Glauber dynamics of a lattice gas on the sawtooth chain

Every site of the sawtooth chain (each base site has 2 base bonds and 2 slanted bonds; each tip site has 2 slanted bonds) has a particle (●) or none (○). A configuration's weight has a factor 3 per base bond with both ends occupied, 0 per slanted bond with both ends occupied, 3 per particle on base sites and 1/8 per particle on tip sites. At rate 1 each site is redrawn given the rest. Bound the generator's least nonzero decay rate Δ, for all large periodic systems whose length is a multiple of 6 cells.

All bounds and ranges are rounded outwards (lower limits down, upper ones up). The percentage width comes from the printed bounds.

Dobrushin's bound. A one-site difference between two coupled copies heals at rate 1. It spreads to a neighbour no faster than its influence, the total variation by which it changes that neighbour's law. So Δ ≥ 1 − Σ influence. Throughout, outside neighbours are treated as independent, even if shared or adjacent, which only adds cases. A site's law, as one neighbour (the partner) changes, with one row for each value of its odds:
other neighbours | odds ●:○ without the partner | P(●) if the partner is ●, ○ | influence
base site, base bond:
base ●, slanted ●● | 0:1 | 0, 0 | 0
base ●, slanted ○○ | 9:1 | 27/28, 9/10 | 9/140
base ○, slanted ○○ | 3:1 | 9/10, 3/4 | 3/20
base site, slanted bond:
base ●●, slanted ● | 0:1 | 0, 0 | 0
base ●●, slanted ○ | 27:1 | 0, 27/28 | 27/28
base ●○, slanted ○ | 9:1 | 0, 9/10 | 9/10
base ○○, slanted ○ | 3:1 | 0, 3/4 | 3/4
tip site, slanted bond:
slanted ● | 0:1 | 0, 0 | 0
slanted ○ | 1:8 | 0, 1/9 | 1/9
Here weighting base and tip sites 3:7 multiplies each term by the neighbour's weight over the site's, and 1 − max(2·0.15 + (14/3)·1/9, (6/7)·27/28) gives Δ ≥ 17/98.

Pairs. Minus the generator is a sum H of projectors hₓ = 1 − (conditional average over site x), which commute unless adjacent, so H² ≥ H + Σ{h,h′} over bonds. Also {h,h′} ≥ −c(th + h′/t) for any t > 0, with c the two sites' maximal correlation given the rest. The largest distinct values:
bond | their odds without each other | joint weights | c²
base | 9:1, 9:1 | [[243,9], [9,1]] | 162²/(252·10·252·10) = 0.00413
base | 9:1, 3:1 | [[81,9], [3,1]] | 54²/(90·4·84·10) = 27/2800
base | 3:1, 3:1 | [[27,3], [3,1]] | 18²/(30·4·30·4) = 9/400
slanted | 27:1, 1:8 | [[0,216], [1,8]] | 216²/(216·9·1·224) = 3/28
slanted | 9:1, 1:8 | [[0,72], [1,8]] | 72²/(72·9·1·80) = 1/10
slanted | 3:1, 1:8 | [[0,24], [1,8]] | 24²/(24·9·1·32) = 1/12
So c ≤ 0.15 on base bonds and 0.3274 on slanted bonds. Then weighting base and tip sites 5:4 multiplies each term by the neighbour's weight over the site's, and 1 − max(2·0.15 + (8/5)·0.3274, (5/2)·0.3274) gives Δ ≥ 0.176.

The coefficient of h may depend on the other sites, which h leaves alone. An exact check shows {h,h′} + ah + a′h′ ≥ 0 with these a, listed by the site's odds without its partner, for partner ●, ○ (a dash where h vanishes):
base site, base bond: 9:1 → 0.08, 0.01; 3:1 → 0.19, 0.14
tip site, slanted bond: 1:8 → –, 0.37
base site, slanted bond: 27:1 → –, 0.3; 9:1 → –, 0.28; 3:1 → –, 0.23
Over its bonds, a site's a add up to 2·0.08 + 2·0.3 = 0.76 amid base ●●, slanted ○○ (base); 0.01 + 0.19 + 2·0.28 = 0.76 amid base ●○, slanted ○○ (base); 2·0.14 + 2·0.23 = 0.74 amid base ○○, slanted ○○ (base); 2·0.37 = 0.74 amid slanted ○○ (tip). The largest possible sum is 0.76, so Δ ≥ 0.24.

Clusters. A semidefinite program shares the products in H² among the bonds and the connected sets of k sites, so that each set's Σb{h,h′} + Σah is ≥ 0 for every boundary. Then Δ ≥ 1 − Σa, summed over the sets that contain a site.
k | shapes | boundary cases | Δ ≥ (each a constant) | Δ ≥ (each a depends on the neighbours) | unknowns in the latter | seconds
2 | 2 | 12 | 0.178 | 0.269 | 8 | 0.02
3 | 4 | 55 | 0.514 | 0.530 | 42 | 0.06
4 | 5 | 117 | 0.527 | 0.582 | 83 | 0.3
5 | 9 | 298 | 0.567 | 0.627 | 182 | 1
Without the positive products of non-neighbours, k = 5 gives 0.564.

Upper bound. Δ ≤ ⟨H²⟩/⟨H⟩ for any test function. Take Σεₓuₓ, with u = 1, 0 on ●, ○ and ε changing sign across slanted bonds only, of size 1:4 on base and tip sites. With dₓ = hₓuₓ, the ratio is 1 + 2Σ_bonds Re(ε*ε′)⟨dd′⟩/Σ_sites |ε|²⟨d²⟩. Each average lies between its extremes over all boundary conditions of a surrounding patch:
patch | ⟨d²⟩ base | ⟨d²⟩ tip | ⟨dd′⟩ base | ⟨dd′⟩ slanted | Δ ≤
7 sites (0.02 s) | 0.038 to 0.101 | 0.00049 to 0.004 | −0.0148 to −0.0026 | 0.00043 to 0.00267 | 0.927
10 sites (0.03 s) | 0.039 to 0.0483 | 0.0005 to 0.00164 | −0.00703 to −0.00266 | 0.00043 to 0.00136 | 0.837
14 sites (0.07 s) | 0.0391 to 0.0399 | 0.000502 to 0.000585 | −0.00299 to −0.00266 | 0.000437 to 0.000508 | 0.751
20 sites (1 s) | 0.03911 to 0.03915 | 0.000502 to 0.000504 | −0.002669 to −0.002664 | 0.000437 to 0.000439 | 0.740
Per cell, the last is 1 + (−2·0.002664 − 16·0.000437)/(0.03915 + 16·0.000504). So 0.627 ≤ Δ ≤ 0.740, a width of 15% of the upper bound.